Is there a complete gap above band 3 of a hexagonal lattice with plane group p31m?

An atom in the infinite continuum has H = −∇² + V with

V = 1.5 [cos x + cos y + cos(x − y)] − 0.8 [cos 2x + cos 2y + cos(2x − 2y)] − 0.5 [sin(3x − 2y) + sin(3x − y) − sin(2x − 3y) − sin(2x + y) − sin(x − 3y) − sin(x + 2y)].

The coordinates are the phases bᵢ·r of the cell's reciprocal basis, so ∇² = ∂x² + ∂x∂y + ∂y², with energies in units of ħ²b₁²/2m. Reciprocal vectors G = (h, j) have integer entries, and |G|² = h² + hj + j². Bound Δ = min E₄(k) − max E₃(k), over the whole Brillouin zone of the primitive cell.

Bounds are rounded outwards (lower ones down, upper ones up), and squared distances are rounded up. Percentages and bounds on Δ come from the printed numbers, unless marked “before rounding” or “by slope”.

Term by term V ≥ −(1.5×3 + 0.8×3 + 0.5×6) = −9.9, and subdividing the cell proves V ≥ v = −4.54. Treated as separate oscillators (uncertified), the wells give Δ ≈ 3.0.

well at (in units of π) | per primitive cell | V | curvatures κ | quanta √(2κ) | lowest level
(0, 0.91) | 3 | −4.54 | 4.35, 12.8 | 2.95, 5.06 | −0.54
(0, 0) | 1 | 2.10 | 2.55, 2.55 | 2.26, 2.26 | 4.36

Symmetry and time reversal leave 1/12 of the zone, a triangle with corners Γ = (0, 0), M = (1/2, 0) and K = (1/3, 1/3), where |k|² ≤ 1/3. Plane waves up to a cutoff give upper bounds. On the rest H(k) ≥ d(G) = (|G| − |k|max)² − 4.54. If every d exceeds 0.4, subtracting Σ V|G⟩⟨G|V/(d − 0.4) over them (Schur) gives a lower matrix, whose levels below 0.4 are lower bounds at every k. Where a coarse search puts the edges, the two matrices give:

G² up to | waves | least d | E₃ at Γ | E₄ at Γ
3 | 13 | (√4 − 0.577)² − 4.54 ≈ −2.5 | ≤ −0.822, no lower bound | ≤ −0.099, no lower bound
4 | 19 | (√7 − 0.577)² − 4.54 ≈ −0.3 | ≤ −0.887, no lower bound | ≤ −0.212, no lower bound
13 | 55 | (√16 − 0.577)² − 4.54 ≈ 7.2 | [−1.144, −1.124] | [−0.3174, −0.3135]
27 | 97 | (√28 − 0.577)² − 4.54 ≈ 17.7 | [−1.13292, −1.13238] | [−0.31546, −0.31533]
49 | 187 | (√52 − 0.577)² − 4.54 ≈ 39.5 | [−1.132714, −1.132712] | [−0.315413, −0.315412]

With 187 waves, the symmetry points and corners show that Δ ≤ −0.315 + 1.133 = 0.818:

k | levels for V = 0 | lower bands, roughly | E₃ | E₄
Γ | 0, 1 (×6) | −1.55, −1.13 | [−1.133, −1.132] | [−0.316, −0.315]
M | 1/4 (×2), 3/4 (×2) | −1.45, −1.33 | [−1.136, −1.135] | [0.061, 0.062]
K | 1/3 (×3), 4/3 (×3) | −1.40, −1.40 | [−1.137, −1.136] | [0.252, 0.253]

In between, use that H(k) − |k|² is affine in k. Cut the domain into six cells and freeze the three lowest states of each centre. Their top Ritz value is at least E₃ and convex in k, so the corners prove E₃ ≤ −1.092:

corners | top Ritz value there
Γ, (1/4, 0), (1/12, 1/12) | −1.092, −1.116, −1.127
(1/12, 1/12), (1/4, 0), (1/6, 1/6) | −1.123, −1.119, −1.124
(1/6, 1/6), (1/3, 1/12), K | −1.114, −1.117, −1.098
(1/4, 0), M, (1/6, 1/6) | −1.122, −1.102, −1.103
(1/3, 1/12), (5/12, 1/6), K | −1.110, −1.132, −1.111
(1/3, 1/12), M, (5/12, 1/6) | −1.127, −1.122, −1.124

For E₄, cut the domain afresh, and in each cell add to the lower matrix a large multiple of the projector on the centre's three lowest states. That has rank three, so the least eigenvalue μ is still at most E₄. For any point c, μ − |k − c|² is concave in k, so its least value at the corners bounds the whole cell. With rounded entries this gives E₄ ≥ −0.324:

corners | μ there | c | squared distance to c | least difference
Γ, (1/8, 0), (1/24, 1/24) | −0.324, −0.280, −0.302 | Γ | 0, 0.016, 0.006 | −0.324
(1/24, 1/24), (1/8, 0), (1/12, 1/12) | −0.304, −0.276, −0.262 | (1/24, 1/24) | 0, 0.006, 0.006 | −0.304
(1/12, 1/12), (1/4, 0), (1/6, 1/6) | −0.268, −0.173, −0.124 | (1/12, 1/12) | 0, 0.021, 0.021 | −0.268
(1/8, 0), (1/4, 0), (1/12, 1/12) | −0.276, −0.170, −0.266 | (1/8, 0) | 0, 0.016, 0.006 | −0.276
(1/6, 1/6), M, K | −0.130, 0.024, 0.221 | (1/6, 1/6) | 0, 0.084, 0.084 | −0.130
(1/4, 0), M, (1/6, 1/6) | −0.168, 0.055, −0.139 | (1/4, 0) | 0, 0.063, 0.021 | −0.168

Conversely, E₃ ≥ −1.1327134 at Γ and E₄ ≤ −0.3154124 there too, so Δ ≤ 0.8173010. The slack is the distance to that, as a share of its size. Now bisect the worst cell repeatedly, each half keeping its parent's bound if that is better. Here the corner values and distances aren't rounded. For comparison, the last column uses only that √(E + 4.54) has slope at most 1 in k, with at least as many cells.

cells | max E₃ ≤ | min E₄ ≥ | Δ ≥ | slack | time | Δ ≥, by slope
1 + 1 | −0.950 | −0.442 | 0.508 | 38% | 81 ms | −1.664
6 + 6 | −1.092 | −0.324 | 0.768 | 6.0% | 0.6 s | −0.151
24 + 24 | −1.1235 | −0.3155 | 0.8080 | 1.1% | 2.6 s | 0.376
100 + 24 | −1.13182 | −0.31542 | 0.81640 | 0.11% | 4.0 s | 0.628
400 + 24 | −1.1327114 | −0.3154127 | 0.8172987 | 0.00028% | 10 s | 0.733

So 0.8172987 ≤ Δ ≤ 0.8173010, and the gap is complete. Before rounding, the cutoff's uncertainty in the two levels behind the upper bound makes up 40% of this interval. Discarding the cells whose bounds rule them out puts the minimum within 0.00057 of Γ, up to symmetry. The oscillator estimate is about 3.7 times the gap.

The same proof at other depths gives:

V scaled by | max E₃ | min E₄ | Δ
0.25 | [0.623, 0.624] | [0.708, 0.709] | [0.084, 0.086]
0.5 | [0.114, 0.117] | [0.389, 0.390] | [0.272, 0.276]
0.75 | [−0.481, −0.479] | [0.047, 0.048] | [0.526, 0.529]
1 | [−1.1327134, −1.1327114] | [−0.3154127, −0.3154124] | [0.8172987, 0.8173010]